Three qubits, and one mode with rotating-wave coupling

With Pauli matrices X, Y, Z and an untruncated oscillator a, in units of a's quantum,
H = 0.25(Z₁ + Z₂ + Z₃) + a†a + [(0.4(X₁ − X₂ + X₃) − 0.4i(Y₁ − Y₂ + Y₃))a† + h.c.].
Bound the ground energy E from below, by sums of squares and by constraints on the ground state's moments.

Bounds are rounded outwards (lower ones down, upper ones up). Gaps and percentages come from the printed numbers, unless stated otherwise.

H is real and commutes with Z₁Z₂Z₃(−1)^(a†a) and the relabelling (3 → 1, 1 → 3). A Ritz state with up to 3 quanta gives E ≤ −1.83931, which is S ≈ 1.09 below the uncoupled level at −0.750. Dropping the square A†A with A = 0.4(X₁ − X₂ + X₃) − 0.4i(Y₁ − Y₂ + Y₃) + a leaves −0.96 − 0.07(Z₁ + Z₂ + Z₃) + 0.32(X₁X₂ + Y₁Y₂ − X₁X₃ − Y₁Y₃ + X₂X₃ + Y₂Y₃), so E ≥ −2.3100, a gap of 0.43 S.

Any other squares A†A may be dropped too, if what remains acts on the qubits alone. Letting A combine a, a† and qubit operators of the same symmetry gives −1.9958, closing 67% of that gap. Further terms in A, the best pair first, with the runners-up in brackets:
Z₂a and Z₂a†: −1.8493, 98% closed (in their place, the pair with Z₁Z₃a would reach about −1.9338 and that with X₁X₃a −1.9702).
Z₁Z₃a and Z₁Z₃a†: −1.8413, 99.6% closed (in their place, the pair with Z₁Z₂Z₃a would reach about −1.8413 and that with X₁X₃a −1.8485).

Pruned and rounded, such a certificate is H = R + Σ Qᵢⱼvᵢ†vⱼ, with Q positive semidefinite and given by its lower triangle:
v = (X₁ + X₃, X₂, iY₂, X₁Z₂ + Z₂X₃, i(Y₁Z₂ + Z₂Y₃), Z₁X₂ + X₂Z₃, i(Z₁Y₂ + Y₂Z₃), a, a†, Z₂a, Z₂a†),
Q = [0.075; −0.102, 0.191; 0.001, −0.047, 0.048; 0, 0.063, −0.063, 0.091; 0.073, −0.165, 0.064, −0.089, 0.164; 0.028, −0.022, −0.016, 0.025, 0.003, 0.02; 0.069, −0.113, 0.018, −0.025, 0.094, 0.019, 0.074; 0.09, −0.122, −0.002, 0.007, 0.083, 0.037, 0.082, 0.115; 0.083, −0.116, 0.001, 0, 0.083, 0.032, 0.078, 0.102, 0.096; −0.09, 0.287, −0.163, 0.227, −0.317, 0.028, −0.147, −0.094, −0.102, 0.693; 0.083, −0.116, 0.001, 0, 0.083, 0.032, 0.078, 0.102, 0.094, −0.102, 0.096].
Expanding reproduces H's terms with oscillators, for example:
X₁a: 0.09 + 0.083 + 0.227 = 0.4
iY₁a: 0.317 + 0.083 = 0.4
X₂a: −0.122 − 0.116 − 0.163 + 0.001 = −0.4
iY₂a: −0.287 − 0.116 + 0.002 + 0.001 = −0.4
a†a: 0.115 + 0.096 + 0.693 + 0.096 = 1
X₁Z₂a: −0.09 + 0.083 + 0.007 = 0
iY₁Z₂a: −0.083 + 0.083 = 0
Z₁X₂a: 0.037 + 0.032 − 0.147 + 0.078 = 0
iZ₁Y₂a: −0.028 + 0.032 − 0.082 + 0.078 = 0
a²: 0.102 − 0.102 = 0
What remains is R = −1.279 + 0.08(Z₁ + Z₃) + 0.044Z₂ + 0.142(X₁X₂ + Y₁Y₂ + X₂X₃ + Y₂Y₃) − 0.112(Z₁Z₂ + Z₂Z₃) − 0.332X₁X₃ − 0.328Y₁Y₃ − 0.188Z₁Z₃ − 0.006(X₁X₂Z₃ + Y₁Y₂Z₃ + Z₁X₂X₃ + Z₁Y₂Y₃) + 0.076Z₁Z₂Z₃, whose lowest eigenvalue gives E ≥ −1.976. This short version closes 71% of the first gap.

Allowing every A that is linear in the oscillator is the same as minimizing ⟨H⟩ over moments of degree 2 with all ⟨A†A⟩ ≥ 0, and gives −1.83980. An eigenstate also has ⟨[H, O]⟩ = 0, which that optimum violates. Of the most violated cases, these four gain most, with shares from unrounded bounds:
[H, iY₁a] = −0.4 − 0.4Z₁ + 0.4i(Y₁X₂ − Y₁X₃) + 0.4(Y₁Y₂ − Y₁Y₃) + 0.5X₁a − iY₁a − 0.8(Z₁a² + Z₁a†a) has the mean 0.0026. Imposed alone, it closes under 1% of what is left.
[H, X₁a] = −0.4 − 0.4Z₁ + 0.4(X₁X₂ − X₁X₃) − 0.4i(X₁Y₂ − X₁Y₃) − X₁a + 0.5iY₁a + 0.8(Z₁a² − Z₁a†a) has the mean 0.0026. Imposed alone, it closes under 1% of what is left.
[H, X₂a] = 0.4 + 0.4Z₂ − 0.4(X₁X₂ + X₂X₃) + 0.4i(Y₁X₂ + X₂Y₃) − X₂a + 0.5iY₂a − 0.8(Z₂a² − Z₂a†a) has the mean −0.0026. Imposed alone, it closes under 1% of what is left.
[H, iY₂a] = 0.4 + 0.4Z₂ − 0.4i(X₁Y₂ + Y₂X₃) − 0.4(Y₁Y₂ + Y₂Y₃) + 0.5X₂a − iY₂a + 0.8(Z₂a² + Z₂a†a) has the mean −0.0026. Imposed alone, it closes under 1% of what is left.
A ground state has ⟨O†[H, O]⟩ ≥ 0 as well, since O cannot lower its energy. One case limits the fourth moment:
O = a²: ⟨0.8(X₁a†²a − X₂a†²a + X₃a†²a) − 0.8i(Y₁a†²a − Y₂a†²a + Y₃a†²a) + 2a†²a²⟩ ≤ 0.

In the table O runs over the products whose commutator fits the degree, and ⟨Oᵢ†[H, Oⱼ]⟩ is a positive matrix. A row keeps the bound from a subset of its constraints if that came out higher.
constraints | moments | lower bound | gap/S | time
degree 2: squares | 67 | −1.83980 | 4.5e-4 | 20 ms
and [H, O] | 67 | −1.83978 | 4.3e-4 | 20 ms
and O†[H, O] | 67 | −1.83978 | 4.3e-4 | 70 ms
degree 4: squares alone | 161 | −1.83980 | 4.5e-4 | 90 ms
and O†[H, O] for O = a² | 161 | −1.83965 | 3.1e-4 | 80 ms
and [H, O] | 161 | −1.83948 | 1.6e-4 | 70 ms
and O†[H, O] | 161 | −1.83948* | 1.6e-4 | 1 s
*Proved, but the solver was too inaccurate to tell whether these constraints give more.
Squares of degree 4 alone gain nothing, as their quartic terms cannot cancel. The solver's residuals are bounded with the ground state's ‖aᵏψ‖ ≤ 2.4ᵏ, which follows from taking those powers for O. Maximizing ⟨H⟩ under the last row's constraints gives E ≤ −1.61 with no trial state.

With ⟨H⟩ held below the Ritz bound, the sixth row encloses these moments of the equal mixture of ground states:
moment | first row's optimum (uncertified) | proved
⟨Z₁⟩ | −0.060 | [−0.06, −0.04]
⟨Z₂⟩ | −0.060 | [−0.06, −0.04]
⟨X₁a⟩ | −0.687 | [−0.71, −0.68]
⟨iY₁a⟩ | −0.687 | [−0.71, −0.68]
⟨X₂a⟩ | 0.687 | [0.68, 0.71]
⟨iY₂a⟩ | 0.687 | [0.68, 0.71]
⟨a²⟩ | within 1e-4 of 0 | [−0.02, 0.02]
⟨a†a⟩ | 1.501 | [1.51, 1.57]